A renormalized lower bound for the XXZ chain

Each site n ∈ ℤ has a spin ½, with Pauli matrices Xₙ, Yₙ, Zₙ, and

H = Σₙ [XₙXₙ₊₁ + YₙYₙ₊₁ + 1.5 ZₙZₙ₊₁].

Bound the ground-state energy per site, e, by consistent marginals that a matrix-product tensor compresses.

Bounds are rounded outwards (lower ones down, upper ones up). Gaps come from the printed numbers.

Turning every second spin by π about y makes the summand −XₙXₙ₊₁ + YₙYₙ₊₁ − 1.5 ZₙZₙ₊₁, and all below is in that frame. Take the matrix-product state with A(↑) = [[2, 0], [0, 0]] and A(↓) = [[0, 1], [1, 0]]. On the entries 11, 12, 22 of a symmetric M, its transfer map M → ΣAMAᵀ is [[4, 0, 1], [0, 1, 0], [1, 0, 0]], with leading eigenvalue 2 + √5 ≈ 4.24. Contracting with the fixed point [[0.809, 0], [0, 0.191]] (shown rounded) on both sides gives ⟨XₙXₙ₊₁⟩ = 0.4223, ⟨YₙYₙ₊₁⟩ = −0.4223 and ⟨ZₙZₙ₊₁⟩ = 0.8006, so e ≤ −2.0455. Bond dimension χ = 48 gives e ≤ −2.0937. The best product state found has −1.5000, which puts the correlation energy at about 0.5937. Gaps to −2.0937, in brackets below, are fractions of that.

Minimizing the energy over density matrices of a window whose left and right marginals agree gives e ≥ −3.50001 on 2 sites (237%), −2.351 on 3 (43%), −2.351 on 4 (43%), −2.201 on 5 (18%), −2.201 on 6 (18%), −2.152 on 7 (9.8%) and −2.152 on 8 (9.8%), the last in 13 s.

Beyond six sites, keep only ω = (1⊗W⊗1)ρ(1⊗W⊗1)ᵀ, of side 4χ², where W sends the inner spins to the product of their matrices: ↑↑ → [[4, 0], [0, 0]], ↑↓ → [[0, 2], [0, 0]], ↓↑ → [[0, 0], [2, 0]], ↓↓ → [[1, 0], [0, 1]], and so on. If R and L multiply in one more spin's matrix on the right and on the left, the next length's ω′ ⪰ 0 has tr_right ω′ = (1⊗R)ω(1⊗R)ᵀ and tr_left ω′ = (L⊗1)ω(L⊗1)ᵀ. The state is also averaged over the rotation by π about z and the rotation by π about x, which the six-site ρ must respect. The true state meets all these conditions whatever the tensor, so each entry below is a lower bound on e. A column ends when it stalls, closes the gap or reaches a preset length.

sites | side of ρ | the tensor above | a χ = 3 tensor with energy −2.081 | a χ = 4 tensor with energy −2.0896
8 | 256 | −2.152 (9.8%), 0.2 s | −2.152 (9.8%), 0.4 s | −2.152 (9.8%), 3 s
12 | 4096 | −2.137 (7.3%), 0.4 s | −2.120 (4.4%), 1 s | −2.119 (4.3%), 14 s
16 | 65536 | −2.136 (7.1%), 0.5 s | −2.111 (2.9%), 3 s | −2.108 (2.4%), 23 s
24 | 2²⁴ | not run | −2.107 (2.2%), 5 s | −2.1013 (1.3%), 50 s
32 | 2³² | not run | −2.106 (2.1%), 7 s | not run

Compression leaves a gap of 0.0076 at best in this table, 7.7 times smaller than the 0.0583 of eight full sites. A random χ = 2 tensor gives −2.130 (6.1%) on 12 sites, which beats the tensor above there. Altogether −2.1013 ≤ e ≤ −2.0937. The lower bound comes from the table's entry for 24 sites and χ = 4, and the upper from the state with χ = 48, by separate certificates that are not printed.

uncertified mean, in the turned frame | optimum on 24 sites, χ = 4 | a trial state of large χ
XₙXₙ₊₁ | 0.5311 | 0.5233
YₙYₙ₊₁ | −0.5311 | −0.5233
ZₙZₙ₊₁ | 0.6927 | 0.6981